Stacking of close-packed layers, with J₁, J₂, J₃, J₄, K and L

An infinite stack of close-packed layers has each layer in position A, B or C, unlike the one below. Let σᵢ = +1 if the step to layer i is A→B, B→C or C→A, and −1 otherwise. The energy is the sum over i of w = −J₁σᵢ₋₁σᵢ − J₂σᵢ₋₂σᵢ − J₃σᵢ₋₃σᵢ − J₄σᵢ₋₄σᵢ − Kσᵢ₋₃σᵢ₋₂σᵢ₋₁σᵢ − Lσᵢ₋₅σᵢ₋₃σᵢ₋₂σᵢ. Bound the least energy per layer, E₀, over all sequences, for (J₁, J₂, J₃, J₄, K, L) = (−5, −1, −7, −8, 7, −7), (3, 4, −1, −2, −2, 2) and (2, −1, 2, −2, −1, −2).

Call a layer h if its two neighbours have the same position, and c otherwise. Then σ changes sign exactly at the h layers, so the letters fix every term. A sequence is a walk v → v′ on 16 states, the last four symbols, and w(x) is the cost of appending x. For any function u, u(v′) − u(v) telescopes, so E₀ ≥ min [w + u(v′) − u(v)] over all steps. Any cycle's mean cost is an upper bound, and the best u reaches the minimum mean cycle.

For (−5, −1, −7, −8, 7, −7), no step is cheaper than appending h to hchh, so E₀ ≥ −5 + 1 − 7 − 8 − 7 − 7 = −33.

v | w(c) | w(h)
cccc | 21 | −21
ccch | −25 | 25
cchc | 5 | −5
cchh | 19 | −19
chcc | −9 | 9
chch | 5 | −5
chhc | 7 | −7
chhh | 17 | −17
hccc | 7 | −7
hcch | −11 | 11
hchc | −9 | 9
hchh | 33 | −33
hhcc | 5 | −5
hhch | −9 | 9
hhhc | 21 | −21
hhhh | 3 | −3

Write the state as abde, with c = +1 and h = −1. A linear program finds the best polynomial u of each degree.
Karp's algorithm finds the cycle (ccchchhhhch) = 33R, which gives E₀ ≤ −137/11. Gaps are relative to the full range of the energy per layer, from the minimum to the maximum mean cycle, 368/11.
Degree 1, 4 coefficients: u = −7b − d gives E₀ ≥ −23, a gap of 32%.
Degree 2, 10 coefficients: u = (6a − 30b − 42d − 36e + 4ad + 3ae + 20be)/6 gives E₀ ≥ −50/3, a gap of 13%.
Degree 3, 14 coefficients: u = (4ab + 49be − 80a − 95b − 15d − 15e − 56ad − 11bd − 11de − 22abd − 117bde)/22 gives E₀ ≥ −137/11. Then no excess Δ = w + u(v′) − u(v) + 137/11 is negative:

v | u | Δ(c) | Δ(h)
cccc | −369/22 | 368/11 | 0
ccch | −181/22 | 0 | 388/11
cchc | 95/22 | 152/11 | 0
cchh | −229/22 | 400/11 | 152/11
chcc | 15/22 | 0 | 292/11
chch | −69/22 | 272/11 | 0
chhc | −11/2 | 400/11 | 204/11
chhh | 219/22 | 204/11 | 0
hccc | −61/22 | 60/11 | 0
hcch | 127/22 | 0 | 80/11
hchc | 91/22 | 0 | 156/11
hchh | −233/22 | 556/11 | 0
hhcc | 251/22 | 36/11 | 20/11
hhch | 167/22 | 0 | 36/11
hhhc | −21/22 | 504/11 | 0
hhhh | 29/2 | 0 | 104/11

Δ vanishes along hhch → hchc → chcc → hccc → ccch → cchc → chch → hchh → chhh → hhhh → hhhc → hhch, which repeats (ccchchhhhch), the polytype 33R with layers ABCABACACACBCABCBABABACABCACBCBCB, so E₀ = (J₁ + J₂ + J₃ + 5J₄ − 3K + 9L)/11 = −137/11. No other cycle ties. A cheapest fault, …(ccchchhhhch) hhhch (ccchchhhhch)…, pays 36/11 on hhch → hchh. Now vary J₃ alone. As E₀ is concave, certificates at the crossings and limits (not shown) prove the whole table.

a ground state | E₀ | range
(h) = 2H | 4 + J₃ | J₃ ≤ −19
(ccch) = 8H | (J₃ − 11)/2 | −19 ≤ J₃ ≤ −139/9
(ccchchhhhch) = 33R | (J₃ − 130)/11 | −139/9 ≤ J₃ ≤ −19/4
(chhhh) = 15R | (−66 − J₃)/5 | −19/4 ≤ J₃ ≤ 9
(chhh) = 8H | (−21 − J₃)/2 | 9 ≤ J₃ ≤ 91/3
(chh) = 9R | (14 − 3J₃)/3 | J₃ ≥ 91/3

For (3, 4, −1, −2, −2, 2), no step is cheaper than appending c to cchc, so E₀ ≥ −3 − 4 − 1 − 2 − 2 − 2 = −14.

v | w(c) | w(h)
cccc | −4 | 4
ccch | 2 | −2
cchc | −14 | 14
cchh | 4 | −4
chcc | −4 | 4
chch | 2 | −2
chhc | −6 | 6
chhh | −4 | 4
hccc | 0 | 0
hcch | −2 | 2
hchc | −10 | 10
hchh | 0 | 0
hhcc | −8 | 8
hhch | 6 | −6
hhhc | −10 | 10
hhhh | 0 | 0

Karp's algorithm finds the cycle (ccchhh) = 12H, which gives E₀ ≤ −14/3. Gaps are relative to the full range, 32/3.
Degree 1, 4 coefficients: u = 2d gives E₀ ≥ −10, a gap of 50%.
Degree 2, 10 coefficients: u = (2a + 6b + 12d + 8e − 4ab + 7ad − 3ae + 11de)/6 gives E₀ ≥ −14/3. Then no excess Δ = w + u(v′) − u(v) + 14/3 is negative:

v | u | Δ(c) | Δ(h)
cccc | 13/2 | 2/3 | 10/3
ccch | 7/6 | 2 | 0
cchc | −7/2 | 0 | 68/3
cchh | −3/2 | 6 | 0
chcc | 35/6 | 2/3 | 4/3
chch | 1/2 | 20/3 | 8/3
chhc | −25/6 | 16/3 | 10
chhh | −13/6 | 0 | 8
hccc | 35/6 | 16/3 | 0
hcch | −3/2 | 2/3 | 20/3
hchc | 1/2 | 0 | 44/3
hchh | 1/2 | 0 | 2
hhcc | 5/2 | 0 | 26/3
hhch | −29/6 | 16 | 4
hhhc | −17/6 | 0 | 38/3
hhhh | −17/6 | 14/3 | 14/3

Δ vanishes along chhh → hhhc → hhcc → hccc → ccch → cchh → chhh, which repeats (ccchhh), the polytype 12H with layers ABCABABACBAB, so E₀ = (J₄ + K − J₂ − 3L)/3 = −14/3. No other cycle ties. A cheapest fault, …(ccchhh) ccchccchhh (ccchhh)…, pays 2 on ccch → cchc and 2/3 on chcc → hccc, or 8/3 in all. Now vary K alone.

a ground state | E₀ | range
(cchh) = 12R | 4 + K | K ≤ −13
(ccchh) = 5H | (3K − 6)/5 | −13 ≤ K ≤ −21/2
(ccchhh) = 12H | (K − 12)/3 | −21/2 ≤ K ≤ −3/2
(c) = 3C | −6 − K | K ≥ −3/2

For (2, −1, 2, −2, −1, −2), no step is cheaper than appending c to hhhh, so E₀ ≥ −2 − 1 − 2 − 2 − 1 − 2 = −10.

v | w(c) | w(h)
cccc | 2 | −2
ccch | −4 | 4
cchc | 0 | 0
cchh | −6 | 6
chcc | −6 | 6
chch | 4 | −4
chhc | 0 | 0
chhh | −6 | 6
hccc | −2 | 2
hcch | 0 | 0
hchc | −4 | 4
hchh | −2 | 2
hhcc | −2 | 2
hhch | 0 | 0
hhhc | 4 | −4
hhhh | −10 | 10

Karp's algorithm finds the cycle (cccch) = 10H, which gives E₀ ≤ −14/5. Gaps are relative to the full range, 64/5.
Degree 1, 4 coefficients: u = d + 2e gives E₀ ≥ −6, a gap of 25%.
Degree 2, 10 coefficients: u = b + 2d + 2e − ad − be gives E₀ ≥ −4, a gap of 9.4%.
Degree 3, 14 coefficients: u = (2a + 9b + 11d + 11e − 12ad + 2ae − 3bd − 11be − 7de + 4abd + 4abe − 4ade + 9bde)/10 gives E₀ ≥ −14/5. Then no excess Δ = w + u(v′) − u(v) + 14/5 is negative:

v | u | Δ(c) | Δ(h)
cccc | 3/2 | 24/5 | 0
ccch | 7/10 | 0 | 32/5
cchc | 19/10 | 0 | 0
cchh | 3/10 | 0 | 4
chcc | −9/10 | 0 | 12
chch | −9/10 | 28/5 | 0
chhc | 7/2 | 12/5 | 0
chhh | −9/2 | 4/5 | 28/5
hccc | 23/10 | 0 | 16/5
hcch | 23/10 | 12/5 | 4/5
hchc | −21/10 | 0 | 8
hchh | 3/10 | 4 | 0
hhcc | 31/10 | 0 | 4
hhch | 7/10 | 0 | 12/5
hhhc | −1/2 | 52/5 | 0
hhhh | −77/10 | 0 | 64/5

Δ vanishes along ccch → cchc → chcc → hccc → cccc → ccch, which repeats (cccch), the polytype 10H with layers ABCABCBACB, so E₀ = (J₃ + 3J₄ + 3L − 3J₁ − J₂ − K)/5 = −14/5. No other cycle ties. A cheapest fault, …(cccch) chhhchcccch (cccch)…, pays 4/5 on chhh → hhhc. Now vary J₂ alone.

a ground state | E₀ | range
(ch) = 4H | 5 + J₂ | J₂ ≤ −12
(chchh) = 10H | (1 + 3J₂)/5 | −12 ≤ J₂ ≤ −7
(ccchchhch) = 27R | (J₂ − 5)/3 | −7 ≤ J₂ ≤ −4
(cccchchhhch) = 22H | (J₂ − 29)/11 | −4 ≤ J₂ ≤ −5/4
(cccch) = 10H | (−15 − J₂)/5 | −5/4 ≤ J₂ ≤ 5
(c) = 3C | 1 − J₂ | J₂ ≥ 5